A Schur complement for Rydberg atoms with blockade on a square pyramid

The bonds ⟨ij⟩ are 1–2, 1–4, 1–5, 2–3, 2–5, 3–4, 3–5, 4–5. Each atom is 0 or 1 (excited, at energy δ), and bonded atoms are never both excited. Each allowed flip has amplitude −g. Enclose the lowest eigenvalue E₀ for
  (a) g = 1 on site 5 and 2 elsewhere; δ = −4
  (b) g = 1; δ = −1
  (c) g = 1; δ = 4
  (d) g = 1; δ = −4

Bounds, including intermediate ones, are rounded outwards (lower ones down, upper ones up). Percentages come from the rounded numbers as printed.

(a) No off-diagonal element is positive, so by Perron–Frobenius some ground state is nonnegative and has every symmetry. Up to the site permutations (1 2 3 4) and (1 3), the amplitudes (with their weights) are ψ₁ on 00000 (1), ψ₂ on 10000 (4), ψ₃ on 00001 (1), ψ₄ on 10100 (2). The weight w counts the configurations that share an amplitude. H is symmetric for the squared norm Σ wψ², and ⟨H⟩ = Σ wψ(Hψ)/Σ wψ². On the amplitudes, H acts as
  (Hψ)₁ = −8ψ₂ − ψ₃
  (Hψ)₂ = −2ψ₁ − 4ψ₂ − 2ψ₄
  (Hψ)₃ = −ψ₁ − 4ψ₃
  (Hψ)₄ = −4ψ₂ − 8ψ₄

Single out ψ₄, which has the lowest diagonal entry. Call its index a, and write Hₐₖ for the coefficient of ψₖ in (Hψ)ₐ. The block Q of the other amplitudes has no positive off-diagonal element. So for any positive vector u, it exceeds the diagonal matrix of the ratios dₖ = (Qu)ₖ/uₖ by a sum of squares. Eliminating those amplitudes then proves H ≥ E, if E is below every dₖ and Σₖ HₐₖHₖₐ/(dₖ − E) ≤ Hₐₐ − E. With u = (1, …, 1) the ratios are −9, −6, −5, and E = −10 passes:
  8/(−6 + 10) ≤ 2.0000 ≤ −8 + 10 = 2.

With u = (5, 6, 1) the ratios are −49/5, −17/3, −9, and E = −9.9 passes:
  8/(−17/3 + 9.9) ≤ 1.8898 ≤ −8 + 9.9 = 1.9.

For an upper bound, ψ = (5, 6, 1, 13) has Hψ = (−49, −60, −9, −128) and ⟨H⟩ = (−245 − 1440 − 9 − 3328)/(25 + 144 + 1 + 338) = −2511/254 ≤ −9.8858. Second-order perturbation theory, Hₐₐ − Σₖ HₐₖHₖₐ/(Hₖₖ − Hₐₐ), gives −8 − 2 = −10, provably too low.

Hence −9.9 ≤ E₀ ≤ −9.8858, a gap of 0.75% of the trial energy's depth below the best unsymmetrized configuration (at −8). Numerically (uncertified) E₀ ≈ −9.8867, so the lower bound has 94% of the slack.

(b) Now
  (Hψ)₁ = −4ψ₂ − ψ₃
  (Hψ)₂ = −ψ₁ − ψ₂ − ψ₄
  (Hψ)₃ = −ψ₁ − ψ₃
  (Hψ)₄ = −2ψ₂ − 2ψ₄

Single out ψ₄. With u = (32, 25, 13) the ratios are −113/32, −57/25, −45/13, and E = −3.57 passes:
  2/(−57/25 + 3.57) ≤ 1.5504 ≤ −2 + 3.57 = 1.57.

For an upper bound, ψ = (5, 4, 2, 5) has Hψ = (−18, −14, −7, −18) and ⟨H⟩ = (−90 − 224 − 14 − 180)/(25 + 64 + 4 + 50) = −508/143 ≤ −3.5524. Second-order perturbation theory gives −2 − 2 = −4, provably too low.

Hence −3.57 ≤ E₀ ≤ −3.5524, a gap of 1.1% of the trial energy's depth below the best unsymmetrized configuration (at −2). Numerically E₀ ≈ −3.5531, so the lower bound has 96% of the slack.

(c) Now
  (Hψ)₁ = −4ψ₂ − ψ₃
  (Hψ)₂ = −ψ₁ + 4ψ₂ − ψ₄
  (Hψ)₃ = −ψ₁ + 4ψ₃
  (Hψ)₄ = −2ψ₂ + 8ψ₄

Single out ψ₁. With u = (1, …, 1) the ratios are 3, 4, 6, and E = −1.16 passes:
  4/(3 + 1.16) + 1/(4 + 1.16) ≤ 1.1554 ≤ 1.16.

With u = (2, 2, 1) the ratios are 7/2, 4, 4, and E = −1.08 passes:
  4/(7/2 + 1.08) + 1/(4 + 1.08) ≤ 1.0703 ≤ 1.08.

For an upper bound, ψ = (19, 4, 4, 1) has Hψ = (−20, −4, −3, 0) and ⟨H⟩ = (−380 − 64 − 12)/(361 + 64 + 16 + 2) = −456/443 ≤ −1.0293. Second-order perturbation theory gives −1 − 1/4 = −1.25, provably too low.

Hence −1.08 ≤ E₀ ≤ −1.0293, a gap of 4.9% of the trial energy's depth below the best unsymmetrized configuration (at 0). Numerically E₀ ≈ −1.0305, so the lower bound has 98% of the slack.

(d) Now
  (Hψ)₁ = −4ψ₂ − ψ₃
  (Hψ)₂ = −ψ₁ − 4ψ₂ − ψ₄
  (Hψ)₃ = −ψ₁ − 4ψ₃
  (Hψ)₄ = −2ψ₂ − 8ψ₄

Single out ψ₄. With u = (1, …, 1) the ratios are −5, −5, −5, and E = −8.57 passes:
  2/(−5 + 8.57) ≤ 0.5603 ≤ −8 + 8.57 = 0.57.

With u = (2, 3, 1) the ratios are −13/2, −14/3, −6, and E = −8.52 passes:
  2/(−14/3 + 8.52) ≤ 0.5191 ≤ −8 + 8.52 = 0.52.

For an upper bound, ψ = (3, 6, 1, 24) has Hψ = (−25, −51, −7, −204) and ⟨H⟩ = (−75 − 1224 − 7 − 9792)/(9 + 144 + 1 + 1152) = −5549/653 ≤ −8.4977. Second-order perturbation theory gives −8 − 1/2 = −8.5, within the bounds.

Hence −8.52 ≤ E₀ ≤ −8.4977, a gap of 4.5% of the trial energy's depth below the best unsymmetrized configuration (at −8). Numerically E₀ ≈ −8.4982, so the lower bound has 98% of the slack.